Is Seidl's plan optimal for four particles with a Gaussian repulsion?

On a continuous line, the unit cells from x = 0 to 11 have constant densities ρ = A 0.1, B 0.15, C 0.2, D 0.3, E 0.4, F 0.55, G 0.85, H 0.55, J 0.4, K 0.3, L 0.2. Pairs at distance d repel with w = exp(−d²/4). V is the least mean repulsion of any plan, a joint distribution of the 4 positions with density ρ.

Bounds on V are rounded outwards (lower ones down, upper ones up), and percentages come from the printed numbers. Numbers after “at least” are rounded down, and those after “within” up, as is the constant κ.

With ∫xρ = 24.65 and ∫x²ρ ≈ 175.233, the mean d² of a pair is at most (2/3)(175.233 − 607.623/4) ≈ 15.55, which would need a fixed centre of mass. As w is falling and convex in d², V ≥ 0.122.

The running totals of ρ are 0.1, 0.25, 0.45, 0.75, 1.15, 1.7, 2.55, 3.1, 3.5, 3.8, 4. Seidl's plan puts particles where they reach t, t + 1, t + 2 and t + 3, for t uniform in (0, 1), moving linearly through
t | positions | repulsion, at the unrounded positions
0 | 0, 4.63, 6.35, 7.82 | 1.142
0.1 | 1, 4.88, 6.47, 8 | 1.197
0.15 | 1.33, 5, 6.53, 8.13 | 1.209
0.25 | 2, 5.18, 6.65, 8.38 | 1.221
0.45 | 3, 5.55, 6.88, 8.88 | 1.294
0.5 | 3.17, 5.64, 6.94, 9 | 1.305
0.55 | 3.33, 5.73, 7, 9.17 | 1.302
0.7 | 3.83, 6, 7.27, 9.67 | 1.302
0.75 | 4, 6.06, 7.36, 9.83 | 1.305
0.8 | 4.13, 6.12, 7.45, 10 | 1.294
1 | 4.63, 6.35, 7.82, 11 | 1.221
Integrating over t gives V ≤ 1.2522. The plan would be optimal if w were convex in d, but w is concave below d ≈ 1.41. The tangent at d = 2.25 stays under w down to 0, and using it on that stretch makes w convex and gives V ≥ 1.1744. The two differ because neighbours come within 1.28.

A plan on cell centres becomes a continuous one, with the same distances, when all particles slide together across their cells. This one gives V ≤ 1.320:
probability | cells | d | repulsion, rounded
0.1 | AEGH | 4, 6, 7, 2, 3, 1 | 0.0183 + 0.0001 + 5×10⁻⁶ + 0.3679 + 0.1054 + 0.7788 ≈ 1.2705
0.05 | BEGJ | 3, 5, 7, 2, 4, 2 | 0.1054 + 0.0019 + 5×10⁻⁶ + 0.3679 + 0.0183 + 0.3679 ≈ 0.8614
0.1 | BFGJ | 4, 5, 7, 1, 3, 2 | 0.0183 + 0.0019 + 5×10⁻⁶ + 0.7788 + 0.1054 + 0.3679 ≈ 1.2723
0.2 | CFGJ | 3, 4, 6, 1, 3, 2 | 0.1054 + 0.0183 + 0.0001 + 0.7788 + 0.1054 + 0.3679 = 1.3759
0.05 | DFGJ | 2, 3, 5, 1, 3, 2 | 0.3679 + 0.1054 + 0.0019 + 0.7788 + 0.1054 + 0.3679 = 1.7273
0.2 | DFHK | 2, 4, 6, 2, 4, 2 | 0.3679 + 0.0183 + 0.0001 + 0.3679 + 0.0183 + 0.3679 = 1.1404
0.05 | DGGK | 3, 3, 6, 0, 3, 3 | 0.1054 + 0.1054 + 0.0001 + 1.0000 + 0.1054 + 0.1054 = 1.4217
0.05 | EGHK | 2, 3, 5, 1, 3, 2 | 0.3679 + 0.1054 + 0.0019 + 0.7788 + 0.1054 + 0.3679 = 1.7273
0.2 | EGHL | 2, 3, 6, 1, 4, 3 | 0.3679 + 0.1054 + 0.0001 + 0.7788 + 0.0183 + 0.1054 = 1.3759

For a lower bound, take any plan and round each coordinate up or down at random, independently and without bias, to a mesh of spacing h. That adds a variance of h²/6 on average, so if w″ ≤ κ the repulsion rises by at most κh²/6 for each pair, or κh² in all. Here w″ peaks at d² = 6, and κ = 0.224 suffices. Whatever the plan, each cell's weight goes equally to its ends, giving node occupations m. So for any potential u on the nodes, the rounded plan costs at least the mesh bound, Σmu + min(repulsion − Σu), minimized over all their configurations. For h = 1, with an optimal u rounded:
x = 0, 1, 2, 3, 4, 5, 6, 7, 8, 9, 10, 11: m = 0.05, 0.125, 0.175, 0.25, 0.35, 0.475, 0.7, 0.7, 0.475, 0.35, 0.25, 0.1; u = 0, 0.018, 0.107, 0.386, 0.738, 1.236, 1.471, 1.469, 1.234, 0.736, 0.384, 0.105
Rounded down, Σmu is 3.9711 and the minimum is −2.6869, with particles at 0, 5, 6 and 8.

Finer meshes, with upper bounds from sliding plans across cells of side h (the best of which stands for V in gap/V), give
h | nodes | mesh bound | κh², rounded up | V ≥ | V ≤ | gap/V | time
1 | 12 | 1.284 | 0.224 | 1.060 | 1.320 | 21% | 0.01 s
1/2 | 23 | 1.257 | 0.056 | 1.201 | 1.274 | 5.8% | 0.03 s
1/4 | 45 | 1.2534 | 0.0140 | 1.2394 | 1.2575 | 1.4% | 0.2 s
1/8 | 89 | 1.2525 | 0.0035 | 1.2490 | 1.2535 | 0.36% | 2 s

The best of these bounds are 1.2490 ≤ V ≤ 1.2522, so Seidl's plan is within 0.26%, but not proved optimal. Changing the range in w = exp(−d²/s), and taking the better of the mesh h = 1/8 and the bounds from Seidl's plan:
s | V ≥ | V ≤ | Seidl's plan | which is
0.25 | 0.0006591 | 0.0006592 | 0.0006592 | optimal, as the tangent at d = 0.57 leaves w unchanged at all its distances
1 | 0.1834 | 0.1835 | 0.1835 | optimal, as the tangent at d = 1.13 leaves w unchanged at all its distances
9 | 2.31983 | 2.32237 | 2.32830 | too high by at least 0.25%
36 | 4.2396 | 4.2409 | 4.3078 | too high by at least 1.5%